An exciton in one subband of a thick well

The attraction v is the mean of 1/√(r² + z²) over a Gaussian separation z with standard deviation w = 0.5. In excitonic units the relative motion in the continuum plane has H = −½∇² + V, with V = −v. Enclose E, the second level with angular momentum m = 0.

Bounds are rounded outwards (lower ones down, upper ones up), and coefficients so as to lower each tangent and raise the parabola. Gaps and percentages come from the printed numbers.

Near 0, v ≈ 1.596 ln(1.060/r), and far out v ≈ 1/r − 0.125/r³. Since V ≥ −1/r, the Coulomb level with one node, n = 3/2, gives E ≥ −1²/(2·1.5²) = −2/9. V is convex in 1/r, so it lies above its tangent at r = 2.3, −0.0172 − 0.9392/r. Hence E ≥ −0.0172 − 0.9392²/(2·1.5²) ≥ −0.2133. V is concave in r², so it lies below the parabola −0.1662 + 0.0006828r² that touches at r = 9. Its frequency is ω = √0.0013656, so E ≤ −0.1662 + 3ω ≤ −0.0553.

Some values, each from the unrounded v:
r | r·v | V | tangent | parabola
0.1 | 0.380 | −3.80 | −9.41 | −0.166
0.5 | 0.790 | −1.58 | −1.90 | −0.166
1 | 0.913 | −0.913 | −0.956 | −0.166
2 | 0.972 | −0.486 | −0.487 | −0.163
4 | 0.992 | −0.248 | −0.252 | −0.155
5 | 0.995 | −0.199 | −0.205 | −0.149
7 | 0.997 | −0.142 | −0.151 | −0.133
10 | 0.999 | −0.0999 | −0.111 | −0.0979
20 | 1.00 | −0.0500 | −0.0642 | 0.107

Temple's E ≥ ⟨H⟩ − variance/(ρ − ⟨H⟩) needs a floor ρ under all but two levels of m = 0. The tangent at r = 6.4, with n = 5/2, gives −0.001 − 0.9911²/(2·2.5²) ≥ −0.0796. That is used as ρ.

Lehmann's and Ritz's bounds from (1 + αr)exp(−αr), with a geometric sequence of α chosen afresh in each row. The moments (uncertified) are Ritz's, and the variance is that of the mixture with the highest Temple bound. Gaps are relative to the binding at the best upper bound.
functions | first α | ratio | ⟨r⟩ | ⟨v⟩ | variance | lower | upper | gap/binding | seconds, given the α
2 | 0.39 | 3 | 5.36 | 0.258 | 0.0037 | −0.206 | −0.157 | 0.31 | 0.05
3 | 0.39 | 3 | 5.31 | 0.266 | 6.1e-4 | −0.1657 | −0.1577 | 0.050 | 0.03
4 | 0.4 | 3 | 5.19 | 0.273 | 1.9e-4 | −0.1608 | −0.1583 | 0.016 | 0.04
6 | 0.5 | 2 | 4.77 | 0.291 | 4.6e-5 | −0.15996 | −0.15939 | 0.0036 | 0.05
9 | 0.5 | 2 | 4.77 | 0.291 | 1.9e-5 | −0.15961 | −0.15939 | 0.0014 | 0.06
13 | 0.06 | 2 | 4.79 | 0.290 | 1.3e-6 | −0.159439 | −0.159426 | 8.2e-5 | 0.1
18 | 0.2 | 1.5 | 4.79 | 0.290 | 6.0e-7 | −0.1594343 | −0.1594281 | 3.9e-5 | 0.1

So −0.1594343 ≤ E ≤ −0.1594281. Half of the variance comes from r < 0.12 with two functions, and from r < 12 with 18. Relative to the binding energy, the earlier lower bounds fall short of the best upper one by 39% (Coulomb) and 34% (tangent).

Varying w:
w | tangent | parabola | lower | upper
0.175 | −0.221 | −0.0555 | −0.18620 | −0.18610
0.35 | −0.2175 | −0.0554 | −0.16949 | −0.16943
0.5 | −0.2133 | −0.0553 | −0.15944 | −0.15942
0.7 | −0.2066 | −0.0551 | −0.14918 | −0.14916
1.4 | −0.1828 | −0.0543 | −0.12588 | −0.12586